An exciton in a parabolic dot, at coupling 0.1

In the 3D continuum and in oscillator units, H = Σ (pᵢ² + rᵢ²)/2 + 0.1Σ qᵢqⱼ/rᵢⱼ, with each pair counted once, q = −1 for one particle and q = 1 for one, and no exchange symmetry imposed. Bound the lowest energy E.

Final and intermediate bounds are rounded outwards (lower ones down, upper ones up). Gaps come from the printed numbers.

1. Hall and Post's identity. Σ pᵢ² = ((Σ pᵢ)² + Σ (pᵢ − pⱼ)²)/2, and the same holds for positions. A pair has r = rᵢⱼ, −i∇ = (pᵢ − pⱼ)/2 and g = qᵢqⱼ times the coupling. H is the centre of mass, at 3/2, plus h = −∇² + r²/4 + g/r, with g = −0.1 for one +− pair. Replacing each h by its lowest level bounds E from below. That is an s level, so only s levels count here. At g = 0 the first two are 3/2 and 7/2. In the first, ⟨1/r⟩ = √(2/π), which is between 0.79788 and 0.79789, ⟨r⟩ is twice that, and 1/r has the variance 1 − 2/π < 0.3634.

2. Shared kinetic energy. An attraction can take a share t of the kinetic energy, which makes a hydrogen atom at −g²/(4t) and leaves an oscillator scaled by √(1 − t).
g = −0.1: h ≥ 1.5·√0.94 − 0.1²/(4·0.06) ≥ 1.4126372
So E ≥ 3/2 + 1.4126372 ≥ 2.912637.

3. Temple's inequality. In the ground state at g = 0, h has the mean 3/2 + g√(2/π) and the variance g²(1 − 2/π). If the mean is below the second s level, the lowest is at least mean − variance/(second − mean). A repulsion only raises levels, and for an attraction, Weyl's inequality bounds the second s level by the oscillator's second plus the atom's first.
g = −0.1: the second s level is at least 3.5·√0.96 − 0.1²/(4·0.04) ≥ 3.366, and the mean is between 1.4202115 and 1.4202116, so h ≥ 1.4202115 − 0.3634·0.1²/(3.366 − 1.4202116) ≥ 1.4183438.
So E ≥ 3/2 + 1.4183438 ≥ 2.918343.

4. A squeezed Gaussian. Any state's mean energy bounds E from above. Take the ground state without charges, and multiply the variance of each relative (Jacobi) mode by some u, which makes its energy 0.75(u + 1/u). A pair whose variance is multiplied by s has ⟨1/r⟩ = √(2/π)/√s. Take u = 0.973 for the motion of one sign against the other.
The relative oscillators give 0.75·(0.973 + 1/0.973) ≤ 1.5005620, and the charges 0.1·√(2/π)·(−1/√0.973) ≤ −0.0808879. So E ≤ 3/2 + 1.5005620 − 0.0808879 ≤ 2.919675.

Result: 2.918343 ≤ E ≤ 2.919675. Relative to the attraction in the free ground state, 0.1·√(2/π) ≈ 0.0798, the gaps are 8.8% (shared kinetic energy) and 1.7% (Temple). So the charges lower the energy from 3.

Second case. H = Σ (pᵢ² + rᵢ²)/2 + 0.2Σ qᵢqⱼ/rᵢⱼ, with each pair counted once, q = −1 for one particle and q = 1 for one, and no exchange symmetry imposed.

1. Hall and Post's identity. H is the centre of mass, at 3/2, plus h = −∇² + r²/4 + g/r, with g = −0.2 for one +− pair.

2. Shared kinetic energy.
g = −0.2: h ≥ 1.5·√0.89 − 0.2²/(4·0.11) ≥ 1.324188
So E ≥ 3/2 + 1.324188 ≥ 2.82418.

3. Temple's inequality.
g = −0.2: the second s level is at least 3.5·√0.93 − 0.2²/(4·0.07) ≥ 3.232, and the mean is between 1.340423 and 1.340424, so h ≥ 1.340423 − 0.3634·0.2²/(3.232 − 1.340424) ≥ 1.332738.
So E ≥ 3/2 + 1.332738 ≥ 2.83273.

4. A squeezed Gaussian. Take u = 0.95 for the motion of one sign against the other.
The relative oscillators give 0.75·(0.95 + 1/0.95) ≤ 1.501974, and the charges 0.2·√(2/π)·(−1/√0.95) ≤ −0.163722. So E ≤ 3/2 + 1.501974 − 0.163722 ≤ 2.83826.

Result: 2.83273 ≤ E ≤ 2.83826. Relative to the attraction in the free ground state, 0.2·√(2/π) ≈ 0.160, the gaps are 8.8% (shared kinetic energy) and 3.5% (Temple). So the charges lower the energy from 3.

Third case. H = Σ (pᵢ² + rᵢ²)/2 + 0.5Σ qᵢqⱼ/rᵢⱼ, with each pair counted once, q = −1 for one particle and q = 1 for one, and no exchange symmetry imposed.

1. Hall and Post's identity. H is the centre of mass, at 3/2, plus h = −∇² + r²/4 + g/r, with g = −0.5 for one +− pair.

2. Shared kinetic energy.
g = −0.5: h ≥ 1.5·√0.73 − 0.5²/(4·0.27) ≥ 1.05011
So E ≥ 3/2 + 1.05011 ≥ 2.5501.

3. Temple's inequality.
g = −0.5: the second s level is at least 3.5·√0.82 − 0.5²/(4·0.18) ≥ 2.822, and the mean is between 1.10105 and 1.10106, so h ≥ 1.10105 − 0.3634·0.5²/(2.822 − 1.10106) ≥ 1.04825, and step 2's value stays.
So Temple's inequality gains nothing here.

4. A squeezed Gaussian. Take u = 0.87 for the motion of one sign against the other.
The relative oscillators give 0.75·(0.87 + 1/0.87) ≤ 1.51457, and the charges 0.5·√(2/π)·(−1/√0.87) ≤ −0.42771. So E ≤ 3/2 + 1.51457 − 0.42771 ≤ 2.5869.

Result: 2.5501 ≤ E ≤ 2.5869. The gap is 9.2% of the attraction in the free ground state, 0.5·√(2/π) ≈ 0.399. So the charges lower the energy from 3.